16 spin-polarized electrons on Haldane's sphere at 2l = 21 with Coulomb repulsion in the n = 1 level

N = 16 spin-polarized electrons share the 22 orbitals of one Landau level on a sphere, a finite shell with l = 21/2. That is one flux quantum above the value 2l = (5/4) N of the conjugate Laughlin ν = 4/5 state. With n_m the number of pairs of angular momentum 2l − m (m odd), and Haldane's pseudopotentials V_m as coefficients,
H = 0.4716 n₁ + 0.3711 n₃ + 0.28 n₅ + 0.2397 n₇ + 0.2161 n₉ + 0.2007 n₁₁ + 0.1903 n₁₃ + 0.1831 n₁₅ + 0.1783 n₁₇ + 0.1755 n₁₉ + 0.1743 n₂₁.
These are the rounded values for 1/r (in units of e²/εℓ) in the n = 1 Landau level, with r the chord in magnetic lengths ℓ and radius √(19/2). There is no neutralizing background. Bound the ground-state energy E.

Bounds are rounded outwards (lower ones down, upper ones up), and the certificate's constant down. Gaps come from the printed numbers.

The 11 numbers n_m ≥ 0 sum to 120. Spread evenly over the pair states they give 34.881, the mean energy of all 74,613 states. The occupations 0111111110000111111110 of the L_z orbitals give E ≤ 34.408. An unrestricted determinant (0.1 s) gives E ≤ 34.321. The best vector in 2,137 occupation states (0.4 s) gives E ≤ 34.228. Gaps to the best upper bound are given as shares of the 0.653 gained below that mean.

Minimizing ⟨H⟩ over mean n_m, under conditions that every state obeys, bounds E from below. The rank-k density multipole has the square G_k = 16 + 2 Σ R_k(m) n_m ≥ 0, where the 6j symbol in R_k(m) = 22(−1)^m{21/2 21/2 21−m; 21/2 21/2 k} makes it a polynomial in x = (21 − m)(22 − m)/241.5 − 1: R₁ = x, R₂ = (483 x² + 2 x − 161)/320. The six holes form h_m = n_m − (5/11) w_m ≥ 0 pairs in a channel of w_m states, so n₁ ≥ 205/11, n₃ ≥ 185/11, n₅ ≥ 15 and so on.
With G₁ alone, the minimum 29.965 has n₅ = 924/31 and n₇ ≈ 90.19, where R₁ ≈ 0.126, −0.130 and G₁ = 0. Dually, with rounded multipliers, every V_m ≥ 0.2601 + 0.1570 R₁, and Σ R_k n_m ≥ −8, so E ≥ 120·0.2601 − 8·0.1570 ≥ 29.956.
With G₁ and G₂ alone, the minimum 33.010 has n₁ = 437/37, n₅ ≈ 81.20 and n₂₁ ≈ 26.99, where R₂ ≈ 0.326, −0.478, 1.000 and G₁ = G₂ = 0. Dually, again with rounded multipliers, every V_m ≥ 0.2941 + 0.2032 R₁ + 0.0834 R₂, so E ≥ 120·0.2941 − 8·0.2866 ≥ 32.999.
With G₁, …, G₃ alone, the minimum 33.760 has n₁ ≈ 20.85, n₅ ≈ 57.12, n₁₃ ≈ 32.92 and n₁₅ = 628/69, where R₃ ≈ −0.083, −0.198, 0.197, −0.163 and G₁ = G₂ = G₃ = 0.
With G₁, …, G₆ alone, the minimum 33.784 has n₁ ≈ 21.53, n₅ ≈ 53.74, n₁₁ ≈ 17.65, n₁₃ ≈ 20.10 and n₂₁ ≈ 6.98, where R₆ ≈ −0.432, −0.168, 0.308, −0.103, 1.000 and G₁ = G₂ = G₃ = G₆ = 0.
Each row gives the bound, and the multipole that its minimum violates most, both from unrounded n_m.
conditions | E ≥ | gap | worst multipole | time
G_k, k ≤ 1 | 29.965 | 653% | G₂ = −99 | <1 ms
G_k, k ≤ 2 | 33.010 | 187% | G₇ = −95 | <1 ms
G_k, k ≤ 3 | 33.760 | 72% | G₇ = −39 | 1 ms
G_k, k ≤ 4 | 33.760 | 72% | G₇ = −39 | 1 ms
G_k, k ≤ 5 | 33.760 | 72% | G₇ = −39 | 1 ms
G_k, k ≤ 6 | 33.784 | 68% | G₇ = −62 | 2 ms
G_k, k ≤ 8 | 34.025 | 31% | G₁₁ = −19 | 3 ms
G_k, k ≤ 10 | 34.025 | 31% | G₁₁ = −19 | 3 ms
G_k, k ≤ 12 | 34.040 | 29% | G₁₃ = −9.5 | 4 ms
G_k, k ≤ 16 | 34.049 | 27% | all ≥ 0 | 5 ms
all G_k, holes | 34.155 | 11% | all ≥ 0 | 10 ms
Onsager's choice, subtracting the potential's own multipole expansion, gives 33.255 (gap 149%).

A rounded certificate for the full linear program subtracts
0.07825 G₁ + 0.02404 G₂ + 0.00029 G₁₅ + 0.05695 h₁ + 0.03418 h₃ + 0.00342 h₉ + 0.00535 h₁₁ + 0.00566 h₁₃ + 0.00382 h₁₅ + 0.00218 h₁₇
from H, leaving the constant 0.160065 and pair energies ≥ 0.283285. So E ≥ 120·0.283285 + 0.160065 ≥ 34.154. The best trial state's excess of 0.074 over that sits, by unrounded values, in h₃ (52%), G₂ (25%), h₉ (7%), h₁₁ (4%) and h₁₅ (3%), with the other 9% in smaller terms. The unrounded certificate, which isn't printed, proves the stronger 34.155.

For cubic O, O†O + OO† has no three-body part, so it constrains the n_m too. Its positivity for O = a†a†a† (T1: 27 blocks up to 4×4, 60 ms) leaves the bound as it is. Adding O = a†a†a (T2: 31 blocks up to 11×11, 0.1 s) gives 34.198 (gap 4.6%). In all, 34.198 ≤ E ≤ 34.228, with the lower bound from the run with T2, whose own certificate isn't printed.

The mean n_m for m ≤ 19 at each optimum, and the structure factor from all the unrounded n_m (uncertified):
m | x | spread evenly | linear program | + T1, T2 | best trial
1 | 0.74 | 21.30 | 18.64 | 18.89 | 18.64
3 | 0.42 | 19.22 | 16.82 | 16.84 | 17.94
5 | 0.13 | 17.14 | 20.62 | 21.48 | 20.23
7 | −0.13 | 15.06 | 19.66 | 16.53 | 16.61
9 | −0.35 | 12.99 | 11.36 | 12.85 | 12.82
11 | −0.54 | 10.91 | 9.55 | 9.83 | 10.12
13 | −0.70 | 8.83 | 7.73 | 7.78 | 8.11
15 | −0.83 | 6.75 | 5.91 | 6.53 | 6.54
17 | −0.92 | 4.68 | 4.09 | 5.27 | 5.06
19 | −0.98 | 2.60 | 3.93 | 3.31 | 3.22
G_k/16 for k = 1, …, 12, linear program: 0, 0, 0.05, 1.17, 0.10, 0.32, 0.09, 0.76, 0.25, 0.48, 0.30, 0.48.
+ T1, T2: 0.00, 0.04, 0.15, 0.90, 0.33, 0.21, 0.22, 0.40, 0.53, 0.49, 0.35, 0.22.
Best trial: 0.00, 0.05, 0.17, 0.79, 0.36, 0.30, 0.28, 0.41, 0.44, 0.41, 0.33, 0.25.

Adding ⟨H⟩ ≤ 34.228 and extremizing each quantity proves that every ground state has 18.63 ≤ ⟨n₁⟩ ≤ 19.40, 16.81 ≤ ⟨n₃⟩ ≤ 18.22, 8.67 ≤ ⟨G₄⟩ ≤ 15.89 and G₁ ≤ 0.302. As L(L + 1) = 120.75 G₁, its angular momentum is L ≤ 5, out of a possible 48.